Thermal correlation of the spin-½ XY ferromagnet on the orthogonal-dimer chain at T = 3

The infinite orthogonal-dimer chain has sites A, B, C and D in each cell (x). The bonds are A–B, A–C, A–D(−1), B–C, B–D, C–D and their translates, where a bare letter means cell 0. Each site has Pauli matrices X, Y, Z, and H is the sum of −XᵢXⱼ − YᵢYⱼ over bonds. Bound ⟨X₁X₂⟩, where spin 1 is on A and spin 2 is on B, in any equilibrium state at temperature T = 3 that has all of H's symmetries.

Bounds are rounded outwards (lower ones down, upper ones up), unless marked "about". Gaps come from the printed numbers.

In equilibrium no local operator a can lower the free energy, which gives the energy–entropy balance ⟨a†[H,a]⟩/T ≥ ⟨a†a⟩ ln(⟨a†a⟩/⟨aa†⟩). The right side is convex, and so at least its tangent (1 + t)⟨a†a⟩ − c⟨aa†⟩ whenever c ≥ eᵗ.

Number the nearby sites 3 = C, 4 = D(−1), 5 = D. Then [H, X₁] = 2iZ₁Y₂ + 2iZ₁Y₃ + 2iZ₁Y₄ and [H, Z₁] = 2iY₁X₂ − 2iX₁Y₂ + 2iY₁X₃ − 2iX₁Y₃ + 2iY₁X₄ − 2iX₁Y₄, and so on. Symmetry, with complex conjugation, reduces the averages needed below to m₁ = ⟨X₁X₂⟩, m₂ = ⟨Z₁Z₂⟩, m₃ = ⟨X₂X₃⟩, m₄ = ⟨X₁X₄⟩, m₅ = ⟨X₂X₄⟩, m₆ = ⟨X₁X₅⟩ and m₇ = ⟨Z₂Z₃⟩. Each inequality is scaled to whole numbers.

For a lower bound:
a = −iX₁Y₂ + iY₁X₂ − Z₁ has ⟨a†a⟩ = 3 − 4m₁ − 2m₂, ⟨aa†⟩ = 3 + 4m₁ − 2m₂ and ⟨a†[H,a]⟩ = −8 + 32m₁ + 8m₂ − 4m₃ + 8m₄ − 8m₅, and with t = 0, c = 1 gives −2 + 14m₁ + 2m₂ − m₃ + 2m₄ − 2m₅ ≥ 0.
a = X₂ + X₁ − iY₁Z₂ − iZ₁Y₂ has ⟨a†a⟩ = 4 + 4m₂, ⟨aa†⟩ = 4 + 8m₁ − 4m₂ and ⟨a†[H,a]⟩ = −8 + 16m₁ − 8m₂ + 8m₃ + 8m₄, and with t = 0, c = 1 gives −1 + 5m₁ − 4m₂ + m₃ + m₄ ≥ 0.
a = Z₂ − iX₁Y₂ + iY₁X₂ − Z₁ has ⟨a†a⟩ = 4 − 8m₁ − 4m₂, ⟨aa†⟩ = 4 + 8m₁ − 4m₂ and ⟨a†[H,a]⟩ = −16 + 40m₁ + 16m₂ + 8m₄ − 8m₅ − 8m₆, and with t = 0, c = 1 gives −2 + 11m₁ + 2m₂ + m₄ − m₅ − m₆ ≥ 0.
The positive operator (1 + X₂X₄)(1 − X₁X₄) gives 1 − m₁ − m₄ + m₅ ≥ 0.
Added with weights 1, 1, 1, 3, these make −2 + 27m₁ + m₄ − m₆ ≥ 0. As no m exceeds 1 in size, m₁ ≥ 0.

For an upper bound:
a = X₂ + X₁ + iY₁Z₂ + iZ₁Y₂ has ⟨a†a⟩ = 4 + 8m₁ − 4m₂, ⟨aa†⟩ = 4 + 4m₂ and ⟨a†[H,a]⟩ = 8 + 40m₁ − 8m₂ + 16m₃ + 8m₄ + 8m₅ + 8m₆, and with t = 2, c = 15/2 gives 31 − 16m₁ + 59m₂ + 8m₃ + 4m₄ + 4m₅ + 4m₆ ≥ 0.
a = Z₂ + iX₁Y₂ − iY₁X₂ − Z₁ has ⟨a†a⟩ = 4 + 8m₁ − 4m₂, ⟨aa†⟩ = 4 − 8m₁ − 4m₂ and ⟨a†[H,a]⟩ = 16 + 56m₁ − 16m₂ + 16m₃ + 8m₄ + 8m₅ + 8m₆, and with t = 2, c = 15/2 gives 35 − 98m₁ − 35m₂ + 8m₃ + 4m₄ + 4m₅ + 4m₆ ≥ 0.
The positive operator (1 + Z₂Z₃)(1 + Z₁Z₃) gives 1 + 2m₂ + m₇ ≥ 0.
The positive operator (1 − X₂X₃)(1 − Y₂Y₃) gives 1 − 2m₃ − m₇ ≥ 0.
Added with weights 2, 5, 26, 26, these make 289 − 522m₁ − 5m₂ + 4m₃ + 28m₄ + 28m₅ + 28m₆ ≥ 0. As no m exceeds 1 in size, m₁ ≤ 191/261, about 0.732.

Imposing this for every a on k connected sites, at 12 equally spaced t up to ±2.2, with stationarity and positive density matrices on k + 1 sites, is a semidefinite program. Gaps are relative to a 14-site cluster's uncertified 0.37.
k | shapes of k sites | unknown averages | m₁ ≥ | m₁ ≤ | gap | time
1 | 2 | 6 | −0.508 | 1.000 | 408% | 0.5 s
2 | 3 | 10 | 0.120 | 0.630 | 138% | 0.4 s
3 | 3 | 60 | 0.201 | 0.512 | 84% | 2 s

At k = 3, the range is [−0.698, 0.696] without the balance inequalities, [0.195, 0.696] with only the negative t, [0.146, 0.514] with only the positive t, and [0.192, 0.559] with four t up to ±1.8. Leaving out stationarity gives [0.201, 0.513]. At other temperatures, with the t spaced to suit, it is [0.077, 0.102] at T = 12, [0.135, 0.238] at T = 6, [0.261, 0.688] at T = 3/2 and [0.280, 0.696] at T = 3/4.